Bounds on the pair-binding energy of a seven-site cluster with nine bonds in the attractive Hubbard model

The seven sites have one orbital each, and the nine bonds are 1–2–3–4, 6–7, 1–3, 2–4, 2–5, 3–5 and 3–6. The Hamiltonian is H = −t Σ hᵢⱼ + U Σ nᵢ↑nᵢ↓, where hᵢⱼ = Σσ (c†ᵢσ cⱼσ + h.c.) hops along a bond. Here t = 1 and U = −4, so energies are in units of t.

E(N) is the lowest energy of this finite lattice model with N electrons and any spin. We bound Δ = E(8) + E(6) − 2E(7).

Bounds are rounded outwards (lower ones down, upper ones up). Differences and percentages come from the printed numbers.

The one-electron levels are −3.1140, −1.0776, 0 (twice), 0.5650, 1.4619 and 2.1646, so seven free electrons leave an open shell, with three in the two orbitals at 0.

energy | N = 6 | N = 7 | N = 8 | second difference
free electrons | −8.3832 | −8.3832 | −8.3832 | 0.0000
least interaction energy | −12 | −12 | −16 | −4
best determinant found (upper bounds) | −15.389 | −16.700 | −19.864 | −1.853
Lanczos vector (upper bounds) | −16.456 | −17.311 | −20.388 | −2.222

The Lanczos vectors have spins 0, 1/2 and 0. To prove Δ < 0, a lower bound on E(7) must exceed the mean of its neighbours' upper bounds, −18.422. For each N we minimize ⟨H⟩ over moments for which ⟨A†B⟩ is a positive semidefinite matrix and ⟨A†(Σnᵢ − N)⟩ = 0, averaging over the six permutations of the sites that preserve H, and verify the dual solution in interval arithmetic. For N = 7 every multiplet has a member with total Sᶻ = ½, so that is fixed too. Rung 0 draws A and B from 1, cᵢσ, nᵢ, nᵢ↑nᵢ↓, cᵢ↑cᵢ↓ and the spins Sᵢ, and each later rung adds a family, all together with adjoints, spin-rotated images and i ↔ j.

rung | added | most moments | seconds | E(6) ≥ | E(7) ≥ | E(8) ≥ | Δ ≥ | Δ ≤
0 | – | 155 | 0.2 | −20.384 | −20.384 | −24.384 | −10.146 | 3.924
1 | nᵢ↓cᵢ↑ on the 7 sites | 219 | 0.2 | −17.075 | −18.204 | −20.920 | −3.373 | −0.436
2 | c†ⱼ↓cᵢ↑cᵢ↓ on the 9 bonds | 429 | 0.4 | −16.903 | −17.832 | −20.694 | −2.975 | −1.180
3 | nᵢcⱼ↑ on the 9 bonds | 707 | 0.8 | −16.560 | −17.554 | −20.435 | −2.373 | −1.736
4 | c†c and cc on all 21 pairs (the D, Q and G conditions) | 1107 | 2.7 | −16.514 | −17.456 | −20.421 | −2.313 | −1.932
5 | c†ₖ↓cᵢ↑cᵢ↓ on the 8 pairs i, k two bonds apart | 1321 | 4.1 | −16.499 | −17.420 | −20.411 | −2.288 | −2.004
6 | nᵢcₖ↑ on the 8 pairs i, k two bonds apart | 1504 | 7.8 | −16.489 | −17.403 | −20.406 | −2.273 | −2.038
7 | Sᶻᵢcⱼ↑ + S⁻ᵢcⱼ↓ on the 9 bonds | 1955 | 12 | −16.478 | −17.378 | −20.398 | −2.254 | −2.088

Rung 1 is the first to prove Δ < 0, so no chemical potential makes N = 7 the ground state. Moving one electron between two separate copies that hold 7 each lowers their total energy by 2.088 to 2.254. Rung 4 shows that the determinants' −1.853 is too high. The last brackets on the three energies are 0.022, 0.067 and 0.010 wide, which makes that on Δ 0.166 wide, or 7.5% of the trial states' |Δ|.

Rung 7 gives these bounds when it is told less about the sector. With only the mean number fixed, it admits an equal mixture of 6 and 8 electrons, so no list of operators could prove Δ < 0.

rung 7 with | E(6) ≥ | E(7) ≥ | E(8) ≥ | Δ ≥ | Δ ≤
no condition on Sᶻ | −16.478 | −18.388 | −20.398 | −2.254 | −0.068
only ⟨Σnᵢ⟩ = N | −16.482 | −18.449 | −20.398 | −2.258 | 0.054

These are some of the last rung's uncertified moments, with the symmetry-averaged trial states' in brackets.

moment | N = 6 | N = 7 | N = 8
⟨n₁⟩ | 0.939 (0.943) | 1.214 (1.303) | 1.685 (1.693)
⟨n₂⟩ | 0.610 (0.605) | 0.603 (0.525) | 0.476 (0.469)
⟨n₃⟩ | 0.630 (0.620) | 0.688 (0.611) | 0.522 (0.511)
⟨n₆⟩ | 1.175 (1.182) | 1.140 (1.178) | 1.221 (1.227)
⟨n₇⟩ | 0.767 (0.764) | 0.927 (0.777) | 0.725 (0.715)
Σ⟨nᵢ↑nᵢ↓⟩ | 2.349 (2.341) | 2.606 (2.570) | 3.358 (3.354)

Around other electron numbers, rung 7 gives:

N | E(N) ≥ | E(N) ≤ | Δ ≥ | trial Δ | Δ ≤
3 | −8.978 | −8.977 | – | – | –
4 | −12.506 | −12.502 | 2.665 | 2.707 | 2.715
5 | −13.361 | −13.320 | −2.344 | −2.318 | −2.236
6 | −16.478 | −16.456 | 2.173 | 2.281 | 2.325
7 | −17.378 | −17.311 | −2.254 | −2.222 | −2.088
8 | −20.398 | −20.388 | 2.336 | 2.425 | 2.445
9 | −21.062 | −21.040 | −2.082 | −2.067 | −2.023
10 | −23.764 | −23.759 | 2.556 | 2.579 | 2.589
11 | −23.900 | −23.899 | – | – | –